Delsarte–Yudin bounds for 43 particles on the sphere S⁶ with the flat-topped repulsion exp(−r⁴)

N = 43 classical particles lie on the unit sphere in ℝ⁷, and r is the chord between two. The energy E sums exp(−r⁴) over all 903 pairs, and E₀ is its minimum. Particles may coincide.

Bounds are rounded outwards (lower ones down, upper ones up). Gaps and the slack on the trial come from the printed bounds, and shares of the slack are rounded so that they add up.

Write exp(−r⁴) as f(t), with t = x·y = 1 − r²/2. The zonal polynomials of S⁶ are P₁ = t, P₂ = (7t² − 1)/6, P₃ = (3t³ − t)/2, P₄ = (33t⁴ − 18t² + 1)/16, P₅ = (143t⁵ − 110t³ + 15t)/48, … By the addition theorem, each structure factor S_k = 1 + (2/43) Σ_pairs P_k(t) is a sum of squares. For h = Σ c_k P_k,
E = 924.5 c₀ − 21.5 h(1) + Σ_pairs (f − h) + 21.5 Σ_(k≥1) c_k S_k,
so E₀ ≥ 924.5 c₀ − 21.5 h(1) if h ≤ f and c₁, c₂, … ≥ 0. Numerically f = 0.110 + 0.392 P₁ + 0.563 P₂ + 0.344 P₃ − 0.0617 P₄ − 0.255 P₅ − 0.160 P₆ + … The negative P₄ term rules out h = f.

Linear programs find h, and interval arithmetic proves h ≤ f. The dual optimum (uncertified) gives a particle w partners at each contact point t, and its first negative S_k shows the least degree worth trying next.
degree | t (w) with w ≥ 0.01 | f(t) | lower bound | next S_k ≤ −0.002 (k ≤ 14) | seconds
1 | −0.024 (42) | 0.015 | 13.6 | S₂ = −6.0 | 0.04
2 | −1 (4.8), 0.101 (37.2) | 1×10⁻⁷, 0.039 | 31.5 | S₃ = −5.6 | 0.04
3 | −0.632 (8.9), 0.108 (31.9), 1 (1.2) | 2×10⁻⁵, 0.041, 1 | 54.37 | – | 0.04

The best of 300 descents puts the particles on 24 sites, to within r = 0.02: 19 sites holding 2 and 5 sites holding 1. Between sites t runs from −0.722 to 0.324. Its S_k start 0.0094, 0.032, 0.11, 2.1, 3.4, 1.7. Its verified energy gives 54.37 ≤ E₀ ≤ 57.39. Random positions average 99.33, so the correlation energy (the amount that the upper bound saves) is 41.94. Relative to the correlation energy, the gap is 104% at degree 1, 62% at 2 and 7.2% at 3.

A short certificate is exactly
h = 0.0819 + 0.296 P₁ + 0.398 P₂ + 0.224 P₃,
with h ≤ f proved on 10 subintervals. It has h(1) = 0.9999 against f(1) = 1, so E₀ ≥ 54.21. Its slack on the trial is 3.18. From unrounded values, the S_k supply 26.9% of that, including S₂ (8.8%) and S₃ (16.2%). The table shares out the rest, assigning the trial's pairs to the nearest local minimum of f − h.
t | P₁, P₂, P₃ | f | h | pairs | share of slack
−0.634 | −0.634, 0.302, −0.065 | 2×10⁻⁵ | −0.0001 | 266 | 23.2%
0.108 | 0.108, −0.153, −0.052 | 0.0415 | 0.0413 | 618 | 49.8%
1 | 1, 1, 1 | 1.0000 | 0.9999 | 19 | 0.1%

The same h gives E₀ ≥ 0.04095N² − 0.49995N for every N.
N | lower | trial's sites × occupancy | upper
41 | 48.33 | 17×2 + 7×1 | 51.56
42 | 51.23 | 18×2 + 6×1 | 54.50
43 | 54.21 | 19×2 + 5×1 | 57.39
44 | 57.28 | 20×2 + 4×1 | 60.49
45 | 60.42 | 21×2 + 3×1 | 63.64

Must particles come close? If all pairs have r ≥ r₀, h ≤ f is only needed there, and degree 14 gives E ≥ 55.44 for r₀ = 0.2, E ≥ 56.68 for r₀ = 0.3 and E ≥ 58.22 for r₀ = 0.4. The last exceeds the upper bound, so every ground state has a pair with r < 0.4.